Spectral gap of a quantum graph with nine vertices and 15 wires

The wires are AB, AC, AF, BG, CH, DG, FG of length 1; BE, CE, EF of length 2; BD, DI of length 3; AH, CG, EH of length 4. The Hamiltonian is −d²/dx², with ψ continuous and outgoing slopes that add up to zero at each vertex, so λ₁ = 0. Bound the gap λ₂. Does deleting a wire raise it or lower it?

Bounds are rounded outwards (lower ones down, upper ones up). Percentages and ratios come from the printed bounds.

Cutting DI disconnects the graph, so rearrangement compares it only with an interval of the same length 31 (Nicaise): λ₂ ≥ π²/961 ≥ 0.0102.

From above, take ψ linear on each wire, with A = −1, B = 0, C = −2, D = 4, E = −2, F = 0, G = 1, H = −3, I = 10.

wire | ℓ | ∫ψ′² | ∫ψ | ∫ψ²
AB | 1 | 1 | −1/2 | 1/3
AC | 1 | 1 | −3/2 | 7/3
AF | 1 | 1 | −1/2 | 1/3
AH | 4 | 1 | −8 | 52/3
BD | 3 | 16/3 | 6 | 16
BE | 2 | 2 | −2 | 8/3
BG | 1 | 1 | 1/2 | 1/3
CE | 2 | 0 | −4 | 8
CG | 4 | 9/4 | −2 | 4
CH | 1 | 1 | −5/2 | 19/3
DG | 1 | 9 | 5/2 | 7
DI | 3 | 12 | 21 | 156
EF | 2 | 2 | −2 | 8/3
EH | 4 | 1/4 | −10 | 76/3
FG | 1 | 1 | 1/2 | 1/3
all | 31 | 239/6 | −5/2 | 249

With its mean removed, λ₂ ≤ (239/6)/(249 − (−5/2)²/31) = 14818/92553 ≤ 0.1602.

On all such functions, ∫ψ′² − 0.15∫ψ² has the diagonal (2.9, 2.483, 2.35, 1.317, 1.25, 2.3, 2.9, 1.05, 0.1833) and the off-diagonals −1.025 for ℓ = 1, −0.55 for ℓ = 2, −0.4083 for ℓ = 3 and −0.35 for ℓ = 4. Of its pivots 2.90, 2.12, 1.93, 1.24, 0.879, 1.06, −2.83, 1.54, 0.017, one is negative, so these functions' gap exceeds 0.15. The rest of a general ψ vanishes at the vertices, adds its energy without a cross term, and costs at least π²/16. By Cauchy–Schwarz, 1/λ₂ ≤ 1/0.15 + 16/π², so λ₂ ≥ 0.1206. Dividing the wires into equal elements, the same two arguments give:

length | nodes | lower | upper | width/upper | time
1 | 25 | 0.1393 | 0.1414 | 1.5% | 2 ms
1/2 | 56 | 0.13964 | 0.14014 | 0.36% | 3 ms
1/4 | 118 | 0.13970 | 0.13984 | 0.10% | 9 ms
1/8 | 242 | 0.139724 | 0.139756 | 0.023% | 50 ms

On a wire of length ℓ, a solution of energy k² is fixed by its end values, which allows an exact count. The number of levels below k² is Σ⌊kℓ/π⌋ plus the number of negative Gaussian pivots of the vertex matrix with diagonal Σ cot kℓ and off-diagonals −1/sin kℓ.

Here every kℓ is below π, so only the pivots count.

k | pivots, A to I | count
0.3738 | 7.72, 5.69, 5.12, 3.29, 2.31, 2.81, −8.04, 4.09, 2.9×10⁻⁵ | 1
0.37381 | 7.72, 5.69, 5.12, 3.29, 2.31, 2.81, −8.04, 4.09, −3.7×10⁻⁵ | 2

The count alone gives 0.1397264 ≤ λ₂ ≤ 0.1397340, and its lower bound is 14 times the first one.

Deleting a wire removes both a connection and some length. The same count is repeated for each wire that lies on a loop.

deleted | trial ψ at its vertices | new λ₂ ≥ | new λ₂ ≤ | change of midpoint
BD | 0, 4 | 0.12887 | 0.12888 | −7.8%
CG | −2, 1 | 0.13142 | 0.13143 | −5.9%
DG | 4, 1 | 0.070397 | 0.070398 | −50%
AH | −1, −3 | 0.14678 | 0.14679 | +5.0%
BE | 0, −2 | 0.12721 | 0.12722 | −9.0%
EF | −2, 0 | 0.13466 | 0.13467 | −3.6%
AB | −1, 0 | 0.12210 | 0.12211 | −13%
AC | −1, −2 | 0.13262 | 0.13263 | −5.1%
AF | −1, 0 | 0.13484 | 0.13485 | −3.5%
BG | 0, 1 | 0.13425 | 0.13426 | −3.9%
CH | −2, −3 | 0.12494 | 0.12495 | −11%
EH | −2, −3 | 0.15212 | 0.15213 | +8.9%
FG | 0, 1 | 0.11858 | 0.11859 | −15%
CE | −2, −2 | 0.14270 | 0.14271 | +2.1%

Among these, the largest rise is 8.9%, for EH, and the largest fall is 50%, for DG.